Frustrating spins 1/2 on a 13-site fragment of the face-centred cubic lattice

All 13 sites have spin s = 1/2. H = Σ J Sᵢ·Sⱼ over 21 bonds:
J = 1 on 1–3, 1–4, 2–5, 2–6, 3–7, 4–7, 4–8, 5–9, 6–8, 6–9, 7–12, 8–12, 8–13, 9–13, 10–12, 11–13
J = x on 4–6, 7–8, 8–9, 10–11, 12–13
As x rises from 0, bound the first point x* at which the ground state's total spin changes.

Bounds are rounded outwards (lower ones down, upper ones up), and the intercepts and slopes of the states' lines are rounded up.

Write H = A + xB. For x ≤ 0, Lieb–Mattis applies to the sublattices {1,2,7…11} and {3,4,5,6,12,13}, of spins 7×1/2 = 7/2 and 6×1/2 = 3, so S = 1/2. Let E be the lowest energy with S = 1/2, and F that of the other 6 sectors. Certified diagonalization (0.2 s) gives, at x = 0:
S | multiplets | energy ≥ | slope ⟨B⟩ ≤
1/2 | 429 | −6.515 | 0.749
3/2 | 572 | −5.777 | 0.939
5/2 | 429 | −4.729 | 0.962
7/2 | 208 | −3.312 | 1.005
The 3 sectors left out have energy ≥ −1.367.

Split B into solvable pieces, with S(…) summing spins:
  S₈·S(7,9) ≥ −(1/2)×(1 + 1) = −1
  S₄·S₆ ≥ −(1/2)×(1/2 + 1) = −0.75
  S₁₀·S₁₁ ≥ −(1/2)×(1/2 + 1) = −0.75
  S₁₂·S₁₃ ≥ −(1/2)×(1/2 + 1) = −0.75
So B ≥ −1 − 0.75 − 0.75 − 0.75 = −3.25. By Weyl, F ≥ −5.777 − 3.25x while E's state at x = 0 gives E ≤ −6.514 + 0.749x, so x* ≥ 0.737/3.999 ≥ 0.184.

E and F are concave, so they lie above their chords and below their states' lines ⟨A⟩ + x⟨B⟩. The spin holds while one of E's lines is under F's chords, and has changed once one of F's lines is under E's chords.
x = 2: E ≥ −8.841 with line −3.049 − 2.895x, and F ≥ −7.729 (S = 3/2) with line −2.071 − 2.828x.
  −6.514 + 0.749x minus F's chord is −0.737 at 0 and 2.713 at 2, so x* ≥ 2×0.737/3.45 ≥ 0.42.
x = 1: E ≥ −6.516 with line −5.313 − 1.202x, and F ≥ −5.641 (S = 3/2) with line −4.587 − 1.053x.
  [0, 1] is safe: at worst, where two of E's lines meet at 1.201/1.951, −6.052 < −5.694.
  [1, 2] is safe: at worst, where two of E's lines meet at 2.264/1.693, −6.920 < −6.346.

So S = 1/2 for every x up to 2, and x* is larger, if it exists. Classical spins start to cant near 0.212. Further diagonalization finds a ground state with S = 1/2 at x = 3, 5 and 10.